Bounds on the lowest ²Σ⁺ and ⁴Σ⁺ levels of three electrons on charges 3/2, 1, 1 and 1 (line, R = 2 bohr)

Three electrons move in the continuum around fixed point charges: X(1), X(2), X(3) and X(4) lie on a line in that order, with spacing R, where R = 2. In atomic units Ĥ = h₁ + h₂ + h₃ + 1/r₁₂ + 1/r₁₃ + 1/r₂₃, with h = −∇²/2 − (3/2)/r_X(1) − 1/r_X(2) − 1/r_X(3) − 1/r_X(4). Energies omit the Coulomb energy among the centres, 2·1/2 + (3/2)/2 + 1/4 + (3/2)/4 + (3/2)/6 = 2.625. The point group is C∞v, of whose rotations about the z axis only multiples of 45° are used to sort the states. In each of the sectors ²Σ⁺ (totally symmetric) and ⁴Σ⁺, the levels are E₀ ≤ E₁ ≤ …, with each multiplet counted once. Enclose E₀.

Bounds are rounded outwards (lower ones and ρ down, upper ones up). Percentage gaps come from the printed numbers.

The simplest bound unites the centres. With the hydrogen-like g_A = −∇²/2 − 4.5/r_A, h = (1/3)g_X(1) + (2/9)g_X(2) + (2/9)g_X(3) + (2/9)g_X(4), so dropping the repulsion and filling each g's shells gives at least −22.78125 for doublets (1s² 2s) and −15.1875 for quartets (1s 2s 2p). The states of h below −0.496 are counted by the eigenvalues above 1 of its Birman–Schwinger kernel. Expanding that in 1540 Sturmians, with a bound on the rest, shows that eigenvalue number 27 is at most 0.978, so there are only 26: 10×σ + 5×π + 2×δ + φ. Gaussian orbitals |i⟩ approximate those, and δ + 5×σ + 3×π more allow for correlation. Bounds on their residuals prove h ≥ Σ eᵢ|i⟩⟨i| − 0.496(1 − P), where P projects on all 39. These are the main ones used below, with their radius about the centre of charge, their mean inverse distance from each kind of centre (which shows where they sit) and their e:

orbital | √⟨r²⟩ | ⟨1/r_X(1)⟩ | ⟨1/r_X(2)⟩ | ⟨1/r_X(3)⟩ | ⟨1/r_X(4)⟩ | e
1σ | 2.29 | 1.11 | 0.79 | 0.38 | 0.21 | −2.1556
2σ | 2.17 | 0.60 | 0.58 | 0.87 | 0.43 | −1.8870
3σ | 2.62 | 0.51 | 0.70 | 0.56 | 0.62 | −1.5617
4σ | 3.17 | 0.33 | 0.48 | 0.67 | 0.79 | −1.1861
1π | 2.6 | 0.38 | 0.49 | 0.40 | 0.26 | −1.1677
5σ | 3.6 | 0.34 | 0.39 | 0.32 | 0.22 | −0.9458
1δ | 3.8 | 0.26 | 0.31 | 0.29 | 0.22 | −0.7499
1φ | 5.4 | 0.19 | 0.21 | 0.21 | 0.18 | −0.5095

Without repulsion a configuration has its bare energy, the sum of its e. Bazley's projection restores part of the repulsion: by Cauchy–Schwarz, 1/r₁₂ is at least the operator that is (Q r₁₂ Q)⁻¹ on a set Q of orbital pairs and 0 elsewhere. One use of it is to split Ĥ into pairs, as half the sum of hᵢ + hⱼ + 2/rᵢⱼ. Each term is then above −3.473 (³Σ⁺) as a triplet and −3.486 (¹Σ⁺) as a singlet. That gives (3/4)(−3.473 − 3.486) ≥ −5.220 for doublets, which have on average 3/2 pairs of each kind, and (3/2)(−3.473) ≥ −5.210 for quartets, whose three pairs are all triplets. With the three projected repulsions kept together, a state with an electron outside P is only known to lie above the other two electrons' bound plus that electron's −0.496. That is a ceiling on the bounds, at −3.796 − 0.496 = −4.292 for doublets and −3.738 − 0.496 = −4.234 for quartets. With all pairs in Q, the sectors with the lowest bounds are:

sector | lowest configuration | bare | configurations | E₀ ≥
²Σ⁺ | (1σ)² 2σ | −2.1556 − 2.1556 − 1.8870 = −6.1982 | 2473 | −4.932
²Π | (1σ)² 1π | −2.1556 − 2.1556 − 1.1677 = −5.4789 | 3372 | −4.312
²Δ | (1σ)² 1δ | −2.1556 − 2.1556 − 0.7499 = −5.0611 | 2411 | ceiling
²Φ | (1σ)² 1φ | −2.1556 − 2.1556 − 0.5095 = −4.8207 | 1566 | ceiling
²Σ⁻ | 1σ (1π)² | −2.1556 − 1.1677 − 1.1677 = −4.4910 | 1353 | ceiling
⁴Σ⁺ | 1σ 2σ 3σ | −2.1556 − 1.8870 − 1.5617 = −5.6043 | 1028 | −4.648
⁴Π | 1σ 2σ 1π | −2.1556 − 1.8870 − 1.1677 = −5.2103 | 1583 | −4.263
⁴Δ | 1σ 2σ 1δ | −2.1556 − 1.8870 − 0.7499 = −4.7925 | 1108 | ceiling
⁴Φ | 1σ 2σ 1φ | −2.1556 − 1.8870 − 0.5095 = −4.5521 | 715 | ceiling
⁴Σ⁻ | 1σ (1π)² | −2.1556 − 1.1677 − 1.1677 = −4.4910 | 753 | ceiling

The next bare energies in ²Σ⁺ are 1σ (2σ)² at −5.9296, (1σ)² 3σ at −5.8729 and 1σ 2σ 3σ at −5.6043. The next bare energies in ⁴Σ⁺ are 1σ 2σ 4σ at −5.2287, 1σ 2σ 5σ at −4.9884 and 1σ 3σ 4σ at −4.9034. With Q limited to pairs of the lowest orbitals (54 s in all), the ceiling and the first two levels' bounds are:

orbitals | ²Σ⁺ ceiling | E₀ ≥ | E₁ ≥ | ⁴Σ⁺ ceiling | E₀ ≥ | E₁ ≥
2 | −4.314 | −5.380 | −5.315 | −4.249 | −5.315 | −4.940
3 | −4.309 | −4.999 | −4.983 | −4.241 | −4.931 | −4.698
4 | −4.308 | −4.977 | −4.818 | −4.239 | −4.688 | −4.674
8 | −4.305 | −4.972 | −4.813 | −4.238 | −4.688 | −4.674
12 | −4.301 | −4.963 | −4.808 | −4.237 | −4.671 | −4.462
18 | −4.300 | −4.960 | −4.803 | −4.236 | −4.664 | −4.310
26 | −4.299 | −4.957 | −4.800 | −4.236 | −4.661 | −4.300
33 | −4.296 | −4.945 | −4.794 | −4.235 | −4.657 | −4.296
39 | −4.292 | −4.932 | −4.782 | −4.234 | −4.648 | −4.277

For a normalized ψ of K symmetrized correlated Gaussians, λ = ⟨Ĥ⟩ is an upper bound and r = (Ĥ − λ)ψ is the residual. If λ < ρ ≤ E₁, then (Ĥ − E₀)(Ĥ − ρ) ≥ 0, which gives Temple's E₀ ≥ λ − ‖r‖²/(ρ − λ). Even with half its kinetic energy, h is certified to stay above −3.9. So with T the electrons' kinetic energy and any s > 0, Ĥ + c ≥ (T + s)/2 for c = 11.7 + s/2. Dividing the product by Ĥ + c discounts the residual's short wavelengths, and gives the weighted bound E₀ ≥ λ − μ(ρ + c)/(ρ − λ) for a certified μ ≥ 2⟨r|(T + s)⁻¹|r⟩. Both norms are rounded up far enough to cover the rounding of λ.

²Σ⁺ has ρ = −4.782, s = 2 and c = 12.7:

K | λ | ‖r‖² | μ | Temple's bound | weighted bound | seconds
4 | −4.730 | 2.28 | 0.189 | no bound | no bound | 0.3
8 | −4.814 | 1.86 | 0.108 | −63.0 | −31.538 | 0.8
16 | −4.854 | 1.51 | 0.0562 | −25.9 | −11.035 | 1.7
32 | −4.878 | 1.14 | 0.0337 | −16.8 | −7.658 | 4.1
64 | −4.892 | 0.764 | 0.0138 | −11.84 | −5.886 | 12
128 | −4.897 | 0.449 | 0.00429 | −8.81 | −5.193 | 50
256 | −4.8991 | 0.246 | 0.00113 | −7.00 | −4.9756 | 190

In the last row ρ − λ = 0.1171, so the weighted bound subtracts 0.00113·7.918/0.1171 ≤ 0.0765.

⁴Σ⁺ has ρ = −4.277, s = 2 and c = 12.7:

K | λ | ‖r‖² | μ | Temple's bound | weighted bound | seconds
4 | −4.496 | 2.30 | 0.164 | −15.0 | −10.804 | 0.3
8 | −4.572 | 1.78 | 0.0866 | −10.61 | −7.045 | 0.6
16 | −4.604 | 1.32 | 0.0428 | −8.65 | −5.707 | 1.4
32 | −4.622 | 0.841 | 0.0163 | −7.06 | −5.020 | 4.0
64 | −4.629 | 0.537 | 0.00527 | −6.16 | −4.756 | 12
128 | −4.6310 | 0.290 | 0.00149 | −5.451 | −4.6665 | 49
256 | −4.63154 | 0.166 | 0.000309 | −5.100 | −4.63889 | 200

In the last row ρ − λ = 0.35454, so the weighted bound subtracts 0.000309·8.423/0.35454 ≤ 0.00735.

Here are the lower bounds together. In brackets is each one's gap to the best upper bound, relative to the ionization energy (the ion's ground energy, from a separate trial function, less this level's upper bound: −3.784 + 4.899 = 1.115 for ²Σ⁺) and the mean electron repulsion (0.906 for ⁴Σ⁺).

method | ²Σ⁺ | ⁴Σ⁺
united centres | −22.782 (1604%) | −15.188 (1165%)
bare | −6.1982 (117%) | −5.6043 (107%)
pairs | −5.220 (29%) | −5.210 (64%)
Bazley, 39 orbitals | −4.932 (3.0%) | −4.648 (1.8%)
Temple | −7.00 (188%) | −5.100 (52%)
weighted | −4.9756 (6.9%) | −4.63889 (0.81%)
E₀ ∈ | [−4.932, −4.8991] | [−4.63889, −4.63154]

⁴Σ⁺ − ²Σ⁺ is in [0.26021, 0.30046], and the first row whose bound on ⁴Σ⁺ proves that order is "Bazley, 39 orbitals". Adding 2.625 for the centres puts ²Σ⁺ below −2.274, at least 0.149 below separated centres with one 1s electron on a charge 3/2, one 1s electron on a charge 1 and one 1s electron on another charge 1 (−9/8 − 1/2 − 1/2 = −2.125), which is not the only way to break up. Adding 2.625 for the centres puts ⁴Σ⁺ above −2.014, at least 0.111 above separated centres with one 1s electron on a charge 3/2, one 1s electron on a charge 1 and one 1s electron on another charge 1. The lowest doublet is ²Σ⁺, as the same methods give ²Π ≥ −4.312 and at least −4.292 in every other sector. The lowest quartet is ⁴Σ⁺, as the same methods give ⁴Π ≥ −4.263 and at least −4.234 in every other sector. The last trial functions have these means, which are not bounds (Σ runs over the electrons or their pairs, and equivalent centres are averaged):

state | kinetic energy | r₁₂ | Σ1/rᵢⱼ | Σ1/r_X(1) | Σ1/r_X(2) | Σ1/r_X(3) | Σ1/r_X(4)
²Σ⁺ | 2.188 | 3.58 | 1.104 | 2.275 | 1.887 | 1.687 | 1.205
⁴Σ⁺ | 2.597 | 3.99 | 0.906 | 2.119 | 1.846 | 1.646 | 1.465